The mean square charge of Si in SiAs⁻ from density matrices under an energy cap

SiAs⁻ has a bond of 2.11 Å, with z pointing from Si to As. Ĥ is the Coulomb Hamiltonian of 10 electrons (38 more are frozen) in 8 orbitals: 10σ² 11σ² 12σ² 5π⁴ of Hartree–Fock (RHF) in aug-cc-pVDZ, and the 3 virtual combinations closest to the STO-3G space. Its rounded integrals define a finite-basis problem, not the continuum one. Energies are in mEh, with totals counted from E(RHF) = −2523.119 Eh. The Fock levels are 10σ −571 (69% on As), 11σ −309 (59% on Si), 12σ −126 (52% on Si), 5π −101 (67% on As), 6π 349 (67% on Si) and 13σ 620 (57% on Si). Percentages are uncertified weights of orbitals on atoms and, below, of vectors in excitations i → a of the RHF determinant (only the largest are listed).

ψ is the lowest of 328 ¹A₁ states (in C₂v), and A is the mean square charge of Si, (n − 4)², where n counts the electrons in its valence atomic orbitals. Operators are projected on these states. Atomic orbitals are the valence STO-3G functions, projected on the active orbitals and Löwdin-orthogonalized. Enclose ⟨A⟩ in ψ by semidefinite programs over the 352 elements of the one- and two-electron density matrices, given the electron number N, the spin S and an upper bound U on the energy. Bounds are rounded outwards. Widths are taken from the printed bounds; other table entries, intermediate steps and diagnostics use unrounded values.

On the ¹A₁ states, verified factorizations give A₋ = 0 ≤ A ≤ A₊ = 16. Every state has ⟨O†O⟩ ≥ 0 for O ~ aa (D), a†a† (Q) and a†a (G), and ⟨O†O + OO†⟩ ≥ 0 for aaa (T1) and a†aa (T2). For O ~ a†a that keep its spin and spatial symmetry, the eigenstate ψ also obeys 8 Brillouin equations ⟨[Ĥ, O]⟩ = 0 (B) and, being the lowest, stability, ⟨[O†, [Ĥ, O]]⟩ ≥ 0 (St). So ⟨A⟩ lies between the extremes of A over all density matrices that pass these tests and have ⟨Ĥ⟩ ≤ U; no gap is needed. With U = −64.05, from full CI, verified dual solutions give these intervals, whose widths are in units of 0.550, the distance from RHF's 1.414 to the uncertified true 0.864:
conditions | largest block | seconds | energy ≥ | ⟨A⟩ | width
D and occupations ≤ 2 | 16 | 0.23 | −3099 | [−19.1, 15.6] | 63
DQ | 16 | 0.33 | −334 | [−4.9, 1.6] | 12
DQG | 24 | 0.94 | −69.9 | [0.65, 1.05] | 0.73
DQG + B | 24 | 1.0 | −69.9 | [0.69, 1.00] | 0.56
DQG + T1 + T2 | 160 | 24 | −64.39 | [0.813, 0.908] | 0.17
DQG + T1 + T2 + B | 160 | 29 | −64.39 | [0.824, 0.895] | 0.13

B removes 23% of the DQG width. It cannot raise the energy bound, since the relaxed set is closed under orbital rotations. T1 and T2 take the distance from that bound to U from 5.85 to 0.34, for which a square-root law predicts a width of 0.4×√(0.34/5.85) ≈ 0.096; it is 0.095. Keeping occupations between 0 and 2, DQG + B gives [0.67, 1.03] without D, [0.51, 1.15] without Q and [−4.8, 1.2] without G.

On states of this N and S, with the squares O†O sorted by O's spin, the DQG certificates read, with rounded multipliers, A − 0.65 ⪰ 0.0137(U − Ĥ) + squares, whose mean in ψ includes 68% from singlet G, 13% from singlet Q and 10% from triplet G; and 1.05 − A ⪰ 0.0210(U − Ĥ) + squares, whose mean in ψ includes 56% from singlet G, 20% from singlet Q and 15% from triplet G. DQG's extreme one-electron density matrices (uncertified) differ most in:
element | at the minimum | in ψ | at the maximum
5π–6π | 0.013 | −0.030 | −0.085
6π (one orbital) | 0.099 | 0.058 | 0.052
5π (one orbital) | 1.916 | 1.951 | 1.959
10σ–13σ | 0.026 | 0.008 | −0.010
The minimum has |⟨[Ĥ, O]⟩| = 59 for the rotation of 5π into 6π, and a violated doublet T2 condition, led by a†(5π) a(5π) a(6π). The maximum has |⟨[Ĥ, O]⟩| = 79 for the rotation of 5π into 6π, and a violated doublet T2 condition, led by a†(5π) a(5π) a(6π).

Looser caps give these intervals, beside the extremes over genuine states under the same cap:
cap U | all ¹A₁ states (uncertified) | DQG | DQG + B | DQG + B + St
none | – | [A₋, A₊] | [A₋, 15.5] | [A₋, 6.1]
0 (RHF) | [0.4, 1.8] | [0.3, 1.9] | [0.4, 1.6] | [0.4, 1.6]
−59.2 (CISD) | [0.70, 1.06] | [0.59, 1.14] | [0.64, 1.06] | [0.64, 1.06]
−64.05 (full CI) | [0.8593, 0.8681] | [0.65, 1.05] | [0.69, 1.00] | [0.69, 1.00]

With no cap, B and St leave 38% of DQG's interval, and B alone 97%. The RHF value, 1.4138, is first excluded by DQG, and DQG + T1 + T2 + B proves that correlation in this space lowers ⟨A⟩ by 0.518 to 0.590.